Nucleation of superconductivity at a surface in a reversing magnetic field

The linearized Ginzburg–Landau operator H = −∂²/∂x² + (−i∂/∂y − A(x))² + V(x) acts in the continuum half-plane, with ∂ψ/∂x = 0 at x = 0. The field B = A′ is −0.5 for 0 < x < 0.5, −2 for 0.5 < x < 2.5 and 1 for x > 2.5, and A(0) = 0. V is 0.5 for 0.5 < x < 2.5, and otherwise 0. Enclose E, the bottom of the spectrum.

Bounds are rounded outwards (lower ones down, upper ones up), and the least values of G and the parabolas' minima are rounded down. Gaps come from the printed numbers.

Here A = −½x, −2x + 0.75 and x − 6.75 in turn. For ψ = e^(iky)f(x), the potential for f is (A − k)² + V, with lowest level E(k).

From above, take f = −6 + 7x − x² on 1 < x < 6, and 0 elsewhere.
x | ∫f² | ∫f′² | ∫Af² | ∫A²f²
1 to 2.5 | 1359/80 | 39/2 | −927/16 | 365571/1792
2.5 to 6 | 20923/240 | 133/6 | −497693/1920 | 1576771/1920
The best k is ⟨A⟩ ≈ −3.04467, with energy 0.4000 + 9.8423 − 9.2700 + 0.0815 (the last from V), so E ≤ 1.054.

At k = −3.2, for any continuous F, expanding ∫(f′ + Ff)² ≥ 0 bounds E(k) by the least of G = F′ − F² + (A + 3.2)² + V.
x | F | G | least
0 to 0.5 | −4x | 6.24 − 3.2x − 15.75x² | 0.702
0.5 to 1 | −2.06 + 0.12x | 11.9789 − 15.3056x + 3.9856x² | 0.658
1 to 1.5 | −3.1 + 1.16x | 7.6525 − 8.608x + 2.6544x² | 0.712
1.5 to 2 | −3.1 + 1.16x | 7.6525 − 8.608x + 2.6544x² | 0.673
2 to 2.5 | −2.3 + 0.76x | 11.5725 − 12.304x + 3.4224x² | 0.654
2.5 to 3 | −1.4 + 0.4x | 11.0425 − 5.98x + 0.84x² | 0.662
3 to 3.5 | −2.24 + 0.68x | 8.2649 − 4.0536x + 0.5376x² | 0.662
3.5 to 4 | −2.38 + 0.72x | 7.6581 − 3.6728x + 0.4816x² | 0.655
4 to 4.5 | −2.22 + 0.68x | 8.3541 − 4.0808x + 0.5376x² | 0.632
4.5 to 5 | −1.14 + 0.44x | 11.7429 − 6.0968x + 0.8064x² | 0.636
above 5 | −3.94 + x | −1.9211 + 0.78x | 1.978
The boundary term has the right sign, as F(0) = 0 ≥ 0, so E(−3.2) ≥ 0.632, against an uncertified estimate of 0.883.

Outside −6.75 ≤ k ≤ 2.5, |A − k| ≥ 2.5 for 0 ≤ x ≤ 2.5. Any zero of A − k then has 2.5 magnetic lengths of uniform field on each side. Cut out with Neumann ends, that oscillator starts above 0.98|B|, and the potential is higher everywhere else, so E(k) ≥ 0.98. In between, E(k) − k² is a minimum of functions linear in k, so it's concave and lies above its chords. Fine step potentials bound E(k) at each node:
k | E(k) ≥ | parabola below E back to the last node (rounded) | its minimum
−6.75 | 10.415 | – | –
−3.8 | 1.052 | k² + 7.3761k + 14.6412 | 1.052 at −3.8
−3.3 | 0.885 | k² + 6.7660k + 12.3228 | 0.878 at −3.38
−3 | 0.898 | k² + 6.3433k + 10.9280 | 0.868 at −3.17
−2.8 | 0.927 | k² + 5.9450k + 9.7330 | 0.897 at −2.97
−2.5 | 0.968 | k² + 5.4367k + 8.3097 | 0.920 at −2.72
−2 | 0.996 | k² + 4.5560k + 6.1080 | 0.918 at −2.28
−1.5 | 0.999 | k² + 3.5060k + 4.0080 | 0.934 at −1.75
−1 | 0.999 | k² + 2.5000k + 2.4990 | 0.936 at −1.25
−0.5 | 0.999 | k² + 1.5000k + 1.4990 | 0.936 at −0.75
0 | 0.999 | k² + 0.5000k + 0.9990 | 0.936 at −0.25
0.6 | 0.999 | k² − 0.6000k + 0.9990 | 0.909 at 0.30
1.2 | 0.999 | k² − 1.8000k + 1.7190 | 0.909 at 0.90
1.8 | 0.999 | k² − 3.0000k + 3.1590 | 0.909 at 1.50
2.5 | 0.999 | k² − 4.3000k + 5.4990 | 0.876 at 2.15
The weakest stretch, −3.3 to −3, gives E ≥ 0.868.

Finite elements at k = −3.223 give E ≤ 0.88288. Adding nodes where the bound is weakest, with each E(k) bounded to five places:
nodes | weakest k | lower | gap/max abs(B) | seconds
2 | −1.62 | −16 | 8.4 | 0.5
4 | −3.38 | −1.0 | 0.94 | 0.8
7 | −3.61 | 0.53 | 0.18 | 1
11 | −1.50 | 0.74 | 0.071 | 2
16 | 2.15 | 0.8774 | 0.0027 | 2
22 | −3.22 | 0.88272 | 8.0e-5 | 3
With 22 nodes, the parabolas stay above the unrounded upper bound outside [−3.25, −3.17], so any minimizing k lies there.

At k = −3.223, ⟨x⟩ ≈ 3.31, ⟨(A − k)²⟩ ≈ 0.402 and E″ ≈ 0.75, and the regions hold 1.2e-4, 0.16107 and 0.83881 of the state (uncertified). The band dips at least 0.117 below the bulk Landau level 1.